Extinction rate of a population with dormancy

Each site of an infinite chain is empty (0) or holds a particle (active, A, or dormant, D). Strings of adjacent sites change as follows:
A → 0 at rate 1
A → D at rate 0.75
D → A at rate 1.5
A0 → AA and 0A → AA at rate 0.5 each
Bound the gap α above the empty state: the supremum of the rates at which the mean particle number decays exponentially from every finite start.

Bounds are rounded outwards (lower ones down, upper ones up). The percentage width comes from the printed bounds.

Let [w] count the occurrences of a pattern w, with * for any site, and let a prime denote the expected rate of change. Empty sites can be eliminated, as in [A0] = [A] − [AA] − [AD]. Then
[A]′ = −0.75[A] + 1.5[D] − [AA] − 0.5[AD] − 0.5[DA]
[D]′ = 0.75[A] − 1.5[D]
[AA]′ = [A] − 4.5[AA] + [AD] + [DA] + [A*A] − [AAA] − [ADA]
[AD]′ = 0.75[AA] − 3.25[AD] + 1.5[DD] + 0.5[A*D] − 0.5[AAD] − 0.5[ADD]
[DA]′ = 0.75[AA] − 3.25[DA] + 1.5[DD] + 0.5[D*A] − 0.5[DAA] − 0.5[DDA]
[DD]′ = 0.75[AD] + 0.75[DA] − 3[DD]

Lower bounds. These equations need not close. It is enough to find a combination F, at least a multiple of the particle number, with F′ ≤ −γF in every finite configuration; then α ≥ γ.
- F = [A] + [D] has F′ = −[AA] − 0.5[AD] − 0.5[DA]. On the configurations A, D, AA, AD, DA, DD, −F′/F is 0, 0, 0.50, 0.25, 0.25, 0. In general −F′ = [AA] + 0.5[AD] + 0.5[DA] ≥ 0, which does not show decay.
- F = 42[A] + 50[D] − 16[AA] − 17[AD] − 17[DA] − 18[DD] = 26[A] + 32[D] + 16[0A] + 17[0D] + [D0] has F′ = −10[A] − 12[D] + 4.5[AA] + 4.75[AD] + 4.75[DA] + 3[DD] − 16[A*A] − 8.5[A*D] + 16[AAA] + 8.5[AAD] + 16[ADA] + 8.5[ADD] − 8.5[D*A] + 8.5[DAA] + 8.5[DDA]. On the configurations A, D, AA, AD, DA, DD, −F′/F is 0.24, 0.24, 0.23, 0.23, 0.23, 0.26. In general −F′ − 0.21F = 0.32[D] + 1.18[0A] + 1.18[0D] + 0.04[AA] + 1.96[DD] + 16[A0A] + 8.5[A0D] + 8.5[D0A] ≥ 0, so α ≥ 0.21.

Upper bounds. Ending the process once its particles span more than 2 sites only speeds the decay. The shapes A, D, AA, AD, DA, DD then have the generator G = [[−2.75,0.75,1,0,0,0], [1.5,−1.5,0,0,0,0], [2,0,−4.5,0.75,0.75,0], [0,1,1.5,−3.75,0,0.75], [0,1,1.5,0,−3.75,0.75], [0,0,0,1.5,1.5,−3]]. The vector f = (17, 27, 17, 23, 23, 28) has −Gf = (9.5, 15, 8, 12.75, 12.75, 15) ≤ 0.559f, so α ≤ 0.559. Widths 1, 2, 3, 5, 7 with f optimized give 0.894, 0.548, 0.393, 0.288, 0.262 (the last in 2 s).

An F with F′ ≥ −γF likewise gives α ≤ γ. Linear programs over the patterns up to each length, verified in integers, give:
length | α ≥ | α ≤ | seconds
1 | none | 0.558 | 0.2
2 | 0.234 | 0.352 | 0.2
3 | 0.247 | 0.295 | 0.2
4 | 0.249 | 0.272 | 0.6
5 | 0.250 | 0.261 | 6

So 0.250 ≤ α ≤ 0.261, a width of 4.2% of the upper bound. Of the lengths tried, 2 is the first to prove exponential extinction.